Ground-state bootstrap of a loop of three Josephson junctions

Superconducting islands 1 and 2 and the ground, 0, are joined by the junctions 1–0, 1–2 and 2–0 (area 0.75). A junction of the default area, 1, has capacitance C and Josephson energy 15, in units of e²/2C. H = 4nᵀc⁻¹n + V, where c is the capacitance matrix in units of C, nⱼ = −i ∂/∂φⱼ counts Cooper pairs, with no cut-off, and
  V = −15 cos φ₁ − 11.25 cos φ₂ − 15 cos(φ₁ − φ₂).
Bound the ground energy E₀ on both sides.

Bounds, including derived ones, are rounded outwards (lower ones down, upper ones up). Gaps and growth factors come from the printed numbers.

Here c = [2, −1; −1, 1.75], so the charging energy is 2.8n₁² + 3.2n₁n₂ + 3.2n₂². The ground state is invariant under (φ₁, φ₂) → (−φ₁, −φ₂). For an angle θ, write i[H, θ] = 2κm with [θ, m] = i, and V′ = i[m, V]. The stationarity of m sin tθ is the recursion 2κt⟨m cos tθ m⟩ = ⟨V′ sin tθ⟩ − ½κt³⟨cos tθ⟩. For instance, at t = 1:
  θ = φ₁: κ = 2.8, m = (7n₁ + 4n₂)/7, V′ = (105 sin φ₁ + 45 sin φ₂ + 45 sin(φ₁ − φ₂))/7
    ⟨m cos θ m⟩ = (525 − 98⟨cos φ₁⟩ + 225⟨cos φ₂⟩ − 525⟨cos 2φ₁⟩ − 225⟨cos(φ₁ + φ₂)⟩ + 225⟨cos(φ₁ − φ₂)⟩ − 225⟨cos(2φ₁ − φ₂)⟩)/392
  θ = φ₁ − φ₂: κ = 2.8, m = (3n₁ − 4n₂)/7, V′ = (45 sin φ₁ − 45 sin φ₂ + 105 sin(φ₁ − φ₂))/7
    ⟨m cos θ m⟩ = (525 + 225⟨cos φ₁⟩ + 225⟨cos φ₂⟩ − 98⟨cos(φ₁ − φ₂)⟩ − 225⟨cos(2φ₁ − φ₂)⟩ − 225⟨cos(φ₁ − 2φ₂)⟩ − 525⟨cos(2φ₁ − 2φ₂)⟩)/392
  θ = φ₂: κ = 3.2, m = 0.5n₁ + n₂, V′ = 7.5 sin φ₁ + 11.25 sin φ₂ − 7.5 sin(φ₁ − φ₂)
    ⟨m cos θ m⟩ = (225 + 150⟨cos φ₁⟩ − 64⟨cos φ₂⟩ − 150⟨cos(φ₁ + φ₂)⟩ + 150⟨cos(φ₁ − φ₂)⟩ − 225⟨cos 2φ₂⟩ − 150⟨cos(φ₁ − 2φ₂)⟩)/256

For a real periodic F, H is the local energy ε = (H exp F)/exp F plus a positive form in the operators ∂ⱼ − ∂ⱼF. Take
  F = 1.3 cos φ₁ + cos φ₂ + 1.3 cos(φ₁ − φ₂)
  ∂₁F = −1.3 sin φ₁ − 1.3 sin(φ₁ − φ₂)
  ∂₂F = −sin φ₂ + 1.3 sin(φ₁ − φ₂)
  ε = −6.332 − 13.44 cos φ₁ − 10.078 cos φ₂ + 2.366 cos 2φ₁ + 2.08 cos(φ₁ + φ₂) − 13.44 cos(φ₁ − φ₂) + 1.6 cos 2φ₂ + 2.028 cos(2φ₁ − φ₂) + 2.08 cos(φ₁ − 2φ₂) + 2.366 cos(2φ₁ − 2φ₂)
A sum of squares proves ε ≥ −31.33, so E₀ ≥ −31.33. With more harmonics,
  F = 1.64 cos φ₁ + 1.2 cos φ₂ − 0.07 cos 2φ₁ − 0.06 cos(φ₁ + φ₂) + 1.64 cos(φ₁ − φ₂) − 0.06 cos(φ₁ − 2φ₂) − 0.07 cos(2φ₁ − 2φ₂)
  ε = −9.92288 − 12.60528 cos φ₁ − 9.7716 cos φ₂ + 3.0208 cos 2φ₁ + 2.87232 cos(φ₁ + φ₂) − 12.60528 cos(φ₁ − φ₂) + 2.20176 cos 2φ₂ − 0.64288 cos 3φ₁ − 0.70176 cos(2φ₁ + φ₂) + 3.7464 cos(2φ₁ − φ₂) − 0.34224 cos(φ₁ + 2φ₂) + 2.87232 cos(φ₁ − 2φ₂) + 0.01872 cos 3φ₂ + 0.02744 cos 4φ₁ + 0.03696 cos(3φ₁ + φ₂) − 0.27888 cos(3φ₁ − φ₂) + 0.01656 cos(2φ₁ + 2φ₂) + 3.0208 cos(2φ₁ − 2φ₂) − 0.34224 cos(φ₁ − 3φ₂) − 0.27888 cos(3φ₁ − 2φ₂) − 0.70176 cos(2φ₁ − 3φ₂) + 0.02352 cos(4φ₁ − 2φ₂) − 0.64288 cos(3φ₁ − 3φ₂) + 0.01656 cos(2φ₁ − 4φ₂) + 0.03696 cos(3φ₁ − 4φ₂) + 0.02744 cos(4φ₁ − 4φ₂)
Now ε ≥ −30.94, so E₀ ≥ −30.94.

At level L, an operator O combines products of up to L of V's exponentials, and of up to L − 1 with one nⱼ. Every state has ⟨O†O⟩ ≥ 0, and the ground state is stationary and has ⟨O†[H, O]⟩ ≥ 0 too. The least and greatest ⟨H⟩ that they allow bound E₀, by exactly checked semidefinite duals. The gap is from the lower bound to the best trial energy, relative to the zero-point energy, E₀ − min V ≈ 10.6.

L | operators | lower, from ⟨O†O⟩ alone | lower | upper | gap | seconds
1 | 9 | −31.26 | −31.20 | none | 0.050 | 0.08
2 | 33 | −30.687 | −30.6755 | −29.27 | 2.5×10⁻⁴ | 0.4
3 | 75 | −30.67369 | −30.672884 | −30.656 | 4.1×10⁻⁶ | 5

Trial states give E₀ ≤ −28.88 (a product state) and E₀ ≤ −30.672841 (all |nⱼ| ≤ 15). With constraints left out at level 2:

restriction | lower | distance from the best trial energy grows by
no exponential multiplies an nⱼ | −30.749 | ×29
only multiples of one term's angle | −30.6766 | ×1.4
no new operator uses φ₁ | −30.6789 | ×2.3
no new operator uses φ₁ − φ₂ | −30.6789 | ×2.3
no new operator uses φ₂ | −30.6775 | ×1.8

The constraints bound other means too. The last two columns are uncertified.

mean of | certified at level 2, with ⟨H⟩ ≤ the trial energy | an optimum of ⟨O†O⟩ ≥ 0 at level 1 | product state
cos φ₁ | [0.87171, 0.87196] | 0.87 | 0.89
cos(φ₁ − φ₂) | [0.87171, 0.87196] | 0.87 | 0.77
cos φ₂ | [0.85422, 0.85451] | 0.85 | 0.87
n₁² | [1.2765, 1.2783] | 1.14 | 1.05
n₁n₂ | [−0.6395, −0.6380] | −0.57 | 0 within 10⁻⁴
n₂² | [1.1118, 1.1138] | 0.99 | 0.91

O = −0.8 sin φ₁ − sin φ₂ + 0.8 sin(φ₁ − φ₂) has zero mean, ⟨O[H, O]⟩ ≤ 7.973 and ⟨O²⟩ ≥ 0.763, so E₁ − E₀ ≤ 10.450 (diagonalization gives 10.141). With a flux phase of π/2 on junction 1–2 instead, level 2 and a trial state put E₀ in [−26.0345, −26.0323], higher by at least 4.63. With a flux phase of π on junction 1–2 instead, level 2 and a trial state put E₀ in [−14.728, −14.700], higher by at least 15.9. The harmonic approximation min V + ½Σω, with min V ≈ −41.25 and ω ≈ 10.95, 10.95, gives −30.3, which is provably too high.